Bazley against Temple for masses 3/2, 1 and 10 and charges −3/4, −1 and 20

In the 3D continuum (ħ = 1), three particles with masses 3/2, 1 and 10 and charges −3/4, −1 and 20 have
H = p₁²/3 + p₂²/2 + p₃²/20 + 3/(4r₁₂) − 15/r₁₃ − 20/r₂₃.
E is the bottom of the spectrum at zero total momentum.

Final and intermediate bounds are rounded outwards (lower ones down, upper ones up), with the masses around a fixed centre rounded up. Gaps come from the printed bounds.

1. Bazley's projection. Since p₃² = (p₁ + p₂)² = p₁²/10 − p₂²/9 + (10/9)(0.9p₁ + p₂)², the kinetic energy is at least that of masses 1.48 and 1.02 around a fixed centre. Without 3/(4r₁₂) the ground state is exp(−22.2r₁₃ − 20.4r₂₃), at −333/2 − 204 = −741/2, and the next level is 999/8 higher. That alone gives E ≥ −370.5. The bare ground state has ⟨r₁₂⟩ = 3/44.4 + 3/40.8 − (3·22.2² + 7·22.2·20.4 + 3·20.4²)/(2·42.6³) ≤ 0.1030, so by Cauchy–Schwarz 3/(4r₁₂) is at least (3/4)/0.1030 times its projector. That lifts this one state and leaves the next level where it is.
E ≥ −741/2 + min((3/4)/0.1030, 999/8) = −74823/206 ≥ −363.219. It also shows that H's second level is at least −245.625.

2. Unscreened exponents. For ψ = exp(−19.6r₁₃ − 18.2r₂₃),
Hψ/ψ = −98833/300 + 2/(75r₁₃) + 0.02/r₂₃ + 3/(4r₁₂) − 35.672·cos θ, with θ the angle at 3.
1/r₁₃ has mean and standard deviation 19.6, and 1/r₂₃ has 18.2; cos θ has mean 0 and variance 1/3. These are independent. Particle 2's cloud has the potential 1/r − (18.2 + 1/r)e^(−36.4r), and ⟨1/r₁₂²⟩ = ∫k dk/((1 + k²/1536.64)(1 + k²/1324.96))².
⟨1/r₁₂⟩ = 19.6·18.2·(19.6² + 3·19.6·18.2 + 18.2²)/37.8³ ≈ 11.79306
⟨1/r₁₂²⟩ = 2·356.72²·715.4/52.92² − 8·356.72⁴·ln(19.6/18.2)/52.92³ ≈ 237.4219, so Var(1/r₁₂) ≈ 98.346
⟨1/(r₁₂r₁₃)⟩ = 19.6²·18.2·56/37.8² ≈ 274.0236, so their covariance is about 42.880
⟨1/(r₁₂r₂₃)⟩ = 18.2²·19.6·57.4/37.8² ≈ 260.8117, so their covariance is about 46.178
⟨cos θ/r₁₂⟩ = 356.72²/37.8³ ≈ 2.3560
H's mean is −98833/300 + (2/75)·19.6 + 0.02·18.2 + (3/4)·11.79306, between −319.712 and −319.711, so E ≤ −319.711. Its variance, about ((2/75)·19.6)² + (0.02·18.2)² + 35.672²/3 + (9/16)·98.346 + 0.04·42.880 + 0.03·46.178 − 53.508·2.3560, is at most 357.0.
Temple's inequality, mean − variance/(second level − mean), gives E ≥ −319.712 − 357.0/(319.711 − 245.625) ≥ −324.531.

3. Screened exponents. For ψ = exp(−19.3r₁₃ − 18r₂₃),
Hψ/ψ = −1925927/6000 − 61/(300r₁₃) − 0.2/r₂₃ + 3/(4r₁₂) − 34.74·cos θ.
1/r₁₃ has mean and standard deviation 19.3, and 1/r₂₃ has 18.
⟨1/r₁₂⟩ = 19.3·18·(19.3² + 3·19.3·18 + 18²)/37.3³ ≈ 11.63926
⟨1/r₁₂²⟩ = 2·347.4²·696.49/48.49² − 8·347.4⁴·ln(19.3/18)/48.49³ ≈ 231.2625, so Var(1/r₁₂) ≈ 95.790
⟨1/(r₁₂r₁₃)⟩ = 19.3²·18·55.3/37.3² ≈ 266.4984, so their covariance is about 41.861
⟨1/(r₁₂r₂₃)⟩ = 18²·19.3·56.6/37.3² ≈ 254.3906, so their covariance is about 44.884
⟨cos θ/r₁₂⟩ = 347.4²/37.3³ ≈ 2.3256
H's mean is −1925927/6000 − (61/300)·19.3 − 0.2·18 + (3/4)·11.63926, between −319.783 and −319.782, so E ≤ −319.782. Its variance, about ((61/300)·19.3)² + (0.2·18)² + 34.74²/3 + (9/16)·95.790 − 0.305·41.861 − 0.3·44.884 − 52.11·2.3256, is at most 337.2.
Temple's inequality gives E ≥ −319.783 − 337.2/(319.782 − 245.625) ≥ −324.331.

Result: −324.331 ≤ E ≤ −319.782. Relative to the trial state's total binding, 319.782, the gaps are 15.9% (no repulsion), 13.6% (Bazley), 1.5% (Temple, unscreened exponents) and 1.4% (Temple, screened exponents). A large basis gives −320.382 (uncertified), 3.949 above the lower bound and 0.6 below the upper. By Eckart's inequality, the ground state's weight in exp(−19.3r₁₃ − 18r₂₃) is at least (319.782 − 245.625)/(324.331 − 245.625) ≥ 0.942.

Second case. Three particles with masses 3/2, 1 and 10 and charges −3/2, −1 and 20 have
H = p₁²/3 + p₂²/2 + p₃²/20 + 3/(2r₁₂) − 30/r₁₃ − 20/r₂₃.

1. Bazley's projection. Since p₃² = (p₁ + p₂)² = p₁²/2 − p₂² + 2((1/2)p₁ + p₂)², the kinetic energy is at least that of masses 1.40 and 10/9 around a fixed centre. Without 3/(2r₁₂) the ground state is exp(−42r₁₃ − 200r₂₃/9), at −630 − 2000/9 = −7670/9, and the next level is 500/3 higher. That alone gives E ≥ −852.23. The bare ground state has ⟨r₁₂⟩ = 3/84 + 3/(400/9) − (3·42² + 7·42·(200/9) + 3·(200/9)²)/(2·(578/9)³) ≤ 0.07810, so by Cauchy–Schwarz 3/(2r₁₂) is at least (3/2)/0.07810 times its projector.
E ≥ −7670/9 + min((3/2)/0.07810, 500/3) ≥ −833.02. It also shows that H's second level is at least −685.56.

2. Unscreened exponents. For ψ = exp(−39.1r₁₃ − 18.2r₂₃),
Hψ/ψ = −921871/1200 − 7/(300r₁₃) + 0.02/r₂₃ + 3/(2r₁₂) − 71.162·cos θ, with θ the angle at 3.
1/r₁₃ has mean and standard deviation 39.1, and 1/r₂₃ has 18.2; cos θ has mean 0 and variance 1/3. These are independent. Particle 2's cloud has the potential 1/r − (18.2 + 1/r)e^(−36.4r), and ⟨1/r₁₂²⟩ = ∫k dk/((1 + k²/6115.24)(1 + k²/1324.96))².
⟨1/r₁₂⟩ = 39.1·18.2·(39.1² + 3·39.1·18.2 + 18.2²)/57.3³ ≈ 15.11093
⟨1/r₁₂²⟩ = 2·711.62²·1860.05/1197.57² − 8·711.62⁴·ln(39.1/18.2)/1197.57³ ≈ 400.1356, so Var(1/r₁₂) ≈ 171.80
⟨1/(r₁₂r₁₃)⟩ = 39.1²·18.2·75.5/57.3² ≈ 639.8271, so their covariance is about 48.990
⟨1/(r₁₂r₂₃)⟩ = 18.2²·39.1·96.4/57.3² ≈ 380.2658, so their covariance is about 105.25
⟨cos θ/r₁₂⟩ = 711.62²/57.3³ ≈ 2.6917
H's mean is −921871/1200 − (7/300)·39.1 + 0.02·18.2 + (3/2)·15.11093, between −746.11 and −746.10, so E ≤ −746.10. Its variance, about ((7/300)·39.1)² + (0.02·18.2)² + 71.162²/3 + (9/4)·171.80 − 0.07·48.990 + 0.06·105.25 − 213.486·2.6917, is at most 1504.
Temple's inequality, mean − variance/(second level − mean), gives E ≥ −746.11 − 1504/(746.10 − 685.56) ≥ −770.96.

3. Screened exponents. For ψ = exp(−39r₁₃ − 17.3r₂₃),
Hψ/ψ = −747.6595 − 0.1/r₁₃ − 0.97/r₂₃ + 3/(2r₁₂) − 67.47·cos θ.
1/r₁₃ has mean and standard deviation 39, and 1/r₂₃ has 17.3.
⟨1/r₁₂⟩ = 39·17.3·(39² + 3·39·17.3 + 17.3²)/56.3³ ≈ 14.53493
⟨1/r₁₂²⟩ = 2·674.7²·1820.29/1221.71² − 8·674.7⁴·ln(39/17.3)/1221.71³ ≈ 371.3442, so Var(1/r₁₂) ≈ 160.08
⟨1/(r₁₂r₁₃)⟩ = 39²·17.3·73.6/56.3² ≈ 610.9932, so their covariance is about 44.131
⟨1/(r₁₂r₂₃)⟩ = 17.3²·39·95.3/56.3² ≈ 350.9400, so their covariance is about 99.486
⟨cos θ/r₁₂⟩ = 674.7²/56.3³ ≈ 2.5509
H's mean is −747.6595 − 0.1·39 − 0.97·17.3 + (3/2)·14.53493, between −746.54 and −746.53, so E ≤ −746.53. Its variance, about (0.1·39)² + (0.97·17.3)² + 67.47²/3 + (9/4)·160.08 − 0.3·44.131 − 2.91·99.486 − 202.41·2.5509, is at most 1356.
Temple's inequality gives E ≥ −746.54 − 1356/(746.53 − 685.56) ≥ −768.79.

Result: −768.79 ≤ E ≤ −746.53. Relative to the trial state's total binding, 746.53, the gaps are 14.2% (no repulsion), 11.6% (Bazley), 3.3% (Temple, unscreened exponents) and 3.0% (Temple, screened exponents). A large basis gives −747.53 (uncertified). By Eckart's inequality, the ground state's weight in exp(−39r₁₃ − 17.3r₂₃) is at least (746.53 − 685.56)/(768.79 − 685.56) ≥ 0.73.